A donor in a prolate valley and a magnetic field

The masses along x, y and z are 1, 1 and 2. In effective atomic units H = ½(p_x + A_x)² + ½(p_y + A_y)² + 0.25p_z² − 1/r, with A = 0.25(−y, x, 0) for a field B = 0.5. Enclose E, the lowest level with L_z = m = 0 and even parity under z → −z, in the 3D continuum.

Bounds are rounded outwards (lower ones down, upper ones up). Gaps and percentages come from the printed numbers.

Without the attraction the spectrum starts at E₀ = 0.25, the lowest Landau level.

Lowering every inverse mass to 0.5 and dropping the harmonic term leaves a Coulomb level with n = 1, so E ≥ −1/(2·0.5·1²) ≥ −1.0000. The kinetic energy contains 0.25(p_x² + p_y² + p_z²) and 0.25(p_x² + p_y²). Each can take part of the charge, as a Coulomb problem in 3 and 2 dimensions with n ≥ 1 and 1/2. Shares in the ratio 0.5 : 0.125 give E ≥ −1/1.25 ≥ −0.8000. From above, the trial function e^(−λr) with nℓ = 1s has ⟨H⟩ = (5/12)λ² − λ + 0.0625/λ², and λ = 1.3 gives E ≤ −0.5588.

To prove E ≥ ε, show that H − ε has no negative eigenvalue. For a share t of the kinetic energy, write H − ε = [t(p² + λ²)/2 − 1/r] + W. The bracket is diagonal in the Sturmians, which are Coulomb functions with the common exponent λ and ⟨1/r⟩ = 1. Its entries are tλn − 1, with n = radial nodes + ℓ + 1, so only the first few are negative. W is a sum of squares ‖Xψ‖². Projecting each Xψ on a few Sturmians can only lower it, and leaves a finite matrix (Bazley–Fox).

Take t = 0.5, λ = 1.75 and ε = −0.6407, so that W = 0.25|p_x − ip_y − 0.25i(x − iy)|² + 0.015625(x² + y²) + 0.000075 in this sector, where |X|² means X†X. Drop the last term, which is positive. Let c₁ to c₈ be ψ's coefficients on (nℓ) = 1s, 2s, 3s, 3d, 4s, 4d, 5s, 5d. The bracket is nonnegative on all others, and on these it gives
  −0.125c₁² + 0.75c₂² + 1.625c₃² + 1.625c₄² + 2.5c₅² + 2.5c₆² + 3.375c₇² + 3.375c₈².
Projected on n ≤ 3, the term in |p_x − ip_y − 0.25i(x − iy)|² adds
  0.1969(c₁ + 0.8221c₂ − 0.6137c₃ + 1.037c₄ − 0.6406c₅ + 0.5317c₆ + 0.08112c₇ − 0.06787c₈)²
  + 0.1149(c₂ + 1.015c₃ − 0.4345c₄ − 1.808c₅ + 1.542c₆ + 0.1987c₇ − 0.1662c₈)².
The term in x² + y² adds
  0.005831(c₁ − (3√2/2)c₂ + √3 c₃ − (√6/2)c₄ − (1/2)c₅ + (1/2)c₆)²
  + 0.01458(c₂ − √6 c₃ + (2√3/5)c₄ + (3√2/2)c₅ − (9√2/10)c₆ − (√10/5)c₇ + (√7/5)c₈)².
The sum has the diagonal 0.0777, 1.04, 1.92, 1.87, 3.02, 2.85, 3.39, 3.38. Eliminating c₈ down to c₁ gives the pivots 3.38, 3.39, 2.85, 2.96, 1.87, 1.88, 0.987, 0.030. With no negative pivots, E ≥ −0.6407.

Now every square is projected on n ≤ N + 1 and ℓ ≤ max ℓ + 1. The upper bound is Rayleigh–Ritz's on n ≤ N, with its own λ, and both are checked in interval arithmetic.
N | max ℓ | functions | λ | t | lower | upper | gap/binding | seconds, given λ
1 | 0 | 1 | 1.8 | 0.47 | −0.638 | −0.558 | 0.097 | 0.09
2 | 1 | 2 | 1.7 | 0.49 | −0.602 | −0.560 | 0.051 | 0.06
3 | 2 | 4 | 1.7 | 0.49 | −0.590 | −0.5770 | 0.016 | 0.07
5 | 4 | 9 | 1.7 | 0.49 | −0.5821 | −0.57804 | 0.0049 | 0.07
7 | 6 | 16 | 4 | 0.1 | −0.5799 | −0.57815 | 0.0021 | 0.07
10 | 9 | 30 | 4 | 0.1 | −0.57889 | −0.578177 | 8.6e-4 | 0.07
14 | 13 | 56 | 6 | 0.045 | −0.57843 | −0.578187 | 2.9e-4 | 0.1
20 | 17 | 108 | 8 | 0.025 | −0.578265 | −0.5781893 | 9.1e-5 | 0.1
28 | 21 | 198 | 10 | 0.016 | −0.578212 | −0.5781895 | 2.7e-5 | 0.2
40 | 27 | 378 | 12 | 0.011 | −0.5781957 | −0.5781895 | 7.5e-6 | 0.4
55 | 35 | 684 | 15 | 0.0073 | −0.5781914 | −0.5781895 | 2.3e-6 | 2
The binding energy obeys 0.8281895 ≤ E₀ − E ≤ 0.8281914, and relative gaps use its lower end. The earlier lower bounds fall short of the best upper one by 51% (heaviest mass), 27% (split charge) and 7.5% (the worked projection).

At N = 28 and ε = −0.578212, W = 0.492|p_x − ip_y − 0.25i(x − iy)|² + 0.0005(x² + y²) + 0.242p_z² + 0.024212. Without the term in |p_x − ip_y − 0.25i(x − iy)|², the bound is −6.9; without x² + y², the bound is −0.57884; without p_z², the bound is −1.24.

Keeping only the lowest angular momenta, at N = 28 and the same λ, with t searched afresh:
max ℓ | its weight in ψ at N = 55 (uncertified) | lower | upper
0 | 0.9877 | −0.76 | −0.560
2 | 0.0121 | −0.57856 | −0.57776
4 | 1.6e-4 | −0.578219 | −0.578180
6 | 2.3e-6 | −0.578212 | −0.5781893
8 | 3.7e-8 | −0.578212 | −0.5781895

The best Ritz function's moments (uncertified), with the first trial's in brackets, are ⟨1/r⟩ ≈ 1.31 (1.30), ⟨x² + y²⟩ ≈ 1.24 (1.18), ⟨z²⟩ ≈ 0.409 (0.592), ⟨p_x² + p_y²⟩ ≈ 1.00 (1.13) and ⟨p_z²⟩ ≈ 0.774 (0.563).

Varying B:
B | E₀ | binding at least | at most
0.15 | 0.075 | 0.69146 | 0.69148
0.35 | 0.175 | 0.77378 | 0.77380
0.5 | 0.25 | 0.82818 | 0.82820
0.7 | 0.35 | 0.89319 | 0.89326

The sector's lowest level of H + gp_z² is concave in g, and its slope is the mean ⟨p_z²⟩. So the chords between lower bounds at ±g and E ≤ −0.5781895 enclose that mean.
g | lower at g | lower at −g | mean ≥ | ≤
0.07 | −0.5307786 | −0.6422362 | 0.67 | 0.92
0.007 | −0.5728529 | −0.5836898 | 0.762 | 0.786
0.0008 | −0.5775734 | −0.5788116 | 0.7701 | 0.7777